Intermediate Hamiltonians for a sum of two powers in two dimensions

In the continuum in two dimensions, H = −∇² + V(r) (ħ = 1, mass ½), with V(r) = r⁴ + 15√r. Bound the lowest level E with m = 0 and with |m| = 1, by splitting off a solvable harmonic Hamiltonian H₀ and projecting the rest on N functions. Errors, in brackets, are relative to the kinetic energy.

Bounds are rounded outwards (lower ones down, upper ones up). Errors come from the printed numbers.

Write H = H₀ + W with W > 0. By Cauchy–Schwarz, W ≥ Σ|i⟩(B⁻¹)ᵢⱼ⟨j| for any N functions, where Bᵢⱼ = ⟨i|1/W|j⟩. Bazley takes H₀'s lowest eigenstates, so the levels are bounded below by those of an N×N matrix, but capped at the first level of H₀ that is left out. Ritz's upper bound uses ⟨i|W|j⟩ in place of B⁻¹. Integrals and eigenvalues are enclosed in interval arithmetic, and errors are measured from the middle of a validated node count's interval. The tables give that matrix's lowest eigenvalue, the cap, and the resulting bounds.

For m = 0, 13.51181 < E < 13.51182, with a kinetic energy near 3.04, and the next level is between 23.9403 and 23.9404, with a kinetic energy near 7.67. The base potential 6.25r² leaves W = 15√r − 6.25r² + r⁴. H₀'s levels begin 5, 15 and 25, and its first two reduced radial functions are √r e^(−5r²/4) and (1 − 5r²/2)√r e^(−5r²/4). In the first, ⟨1/W⟩ ≈ 0.1211809, whose inverse 8.25213 replaces ⟨W⟩ ≈ 8.63253. For N = 2, with normalized functions, B ≈ [[0.1211809, 0.01515969], [0.01515969, 0.1172268]] and B⁻¹ ≈ [[8.38782, −1.08471], [−1.08471, 8.67075]].
N | matrix's lowest | cap | lower | Ritz | lower, next level
1 | 13.252 | 15 | 13.25 (8.6%) | 13.64 (4.2%) | 15.00 (117%)
2 | 13.275 | 25 | 13.27 (8.0%) | 13.564 (1.7%) | 23.78 (2.1%)
3 | 13.333 | 35 | 13.33 (6.0%) | 13.538 (0.86%) | 23.79 (2.0%)
4 | 13.384 | 45 | 13.38 (4.3%) | 13.525 (0.43%) | 23.80 (1.8%)
6 | 13.4364 | 65 | 13.436 (2.5%) | 13.5163 (0.15%) | 23.865 (0.98%)

Lowering the base to 6.25r² − 15 makes W more nearly constant, but lowers the caps. In its lowest state, ⟨1/W⟩ ≈ 0.0424901, whose inverse 23.5349 replaces ⟨W⟩ ≈ 23.6325. For N = 2, with normalized functions, B ≈ [[0.04249007, 0.001609164], [0.001609164, 0.04196524]] and B⁻¹ ≈ [[23.5691, −0.903762], [−0.903762, 23.8639]].
N | matrix's lowest | cap | lower | Ritz | lower, next level
1 | 13.5349 | 0 | 0.0 (444%) | 13.64 (4.2%) | 0.0 (312%)
2 | 13.4904 | 10 | 10.00 (116%) | 13.564 (1.7%) | 10.0 (182%)
3 | 13.48597 | 20 | 13.485 (0.88%) | 13.538 (0.86%) | 20.00 (51%)
4 | 13.4900 | 30 | 13.490 (0.72%) | 13.525 (0.43%) | 23.919 (0.28%)
6 | 13.4976 | 50 | 13.497 (0.49%) | 13.5163 (0.15%) | 23.926 (0.19%)
The cap sets the lower bound on E at N = 1 and 2.
The lowered base gives the better lower bound on E at N = 3, 4 and 6.

For |m| = 1, 19.46222 < E < 19.46223, with a kinetic energy near 5.17, and the next level is between 29.40851 and 29.40852, with a kinetic energy near 10.6. The base potential 4r² leaves W = 15√r − 4r² + r⁴. H₀'s levels begin 8, 16 and 24, and its first two reduced radial functions are r^(3/2) e^(−r²) and (1 − r²)r^(3/2) e^(−r²). In the first, ⟨1/W⟩ ≈ 0.0868839, whose inverse 11.5096 replaces ⟨W⟩ ≈ 11.7911. For N = 2, with normalized functions, B ≈ [[0.0868839, 0.0119153], [0.0119153, 0.0759242]] and B⁻¹ ≈ [[11.7628, −1.84601], [−1.84601, 13.4607]].
N | matrix's lowest | cap | lower | Ritz | lower, next level
1 | 19.5096 | 16 | 16.00 (67%) | 19.80 (6.5%) | 16.0 (126%)
2 | 19.4233 | 24 | 19.423 (0.76%) | 19.492 (0.58%) | 24.0 (51%)
3 | 19.43195 | 32 | 19.431 (0.60%) | 19.475 (0.25%) | 29.352 (0.53%)
4 | 19.4402 | 40 | 19.440 (0.43%) | 19.4691 (0.13%) | 29.366 (0.40%)
6 | 19.45239 | 56 | 19.4523 (0.19%) | 19.4641 (0.036%) | 29.380 (0.27%)
The cap sets the lower bound on E at N = 1.

Lowering the base to 4r² − 12 makes W more nearly constant, but lowers the caps. In its lowest state, ⟨1/W⟩ ≈ 0.04228087, whose inverse 23.6514 replaces ⟨W⟩ ≈ 23.7911. For N = 2, with normalized functions, B ≈ [[0.0422808685, 0.00296714696], [0.00296714696, 0.0388147844]] and B⁻¹ ≈ [[23.778923, −1.8177496], [−1.8177496, 25.902335]].
N | matrix's lowest | cap | lower | Ritz | lower, next level
1 | 19.651 | 4 | 4.0 (299%) | 19.80 (6.5%) | 4.0 (240%)
2 | 19.462425 | 12 | 12.00 (144%) | 19.492 (0.58%) | 12.0 (164%)
3 | 19.45654 | 20 | 19.4565 (0.11%) | 19.475 (0.25%) | 20.0 (89%)
4 | 19.45669 | 28 | 19.4566 (0.11%) | 19.4691 (0.13%) | 28.0 (13%)
6 | 19.45918 | 44 | 19.4591 (0.060%) | 19.4641 (0.036%) | 29.4005 (0.076%)
The cap sets the lower bound on E at N = 1 and 2.
The lowered base gives the better lower bound on E at N = 3, 4 and 6.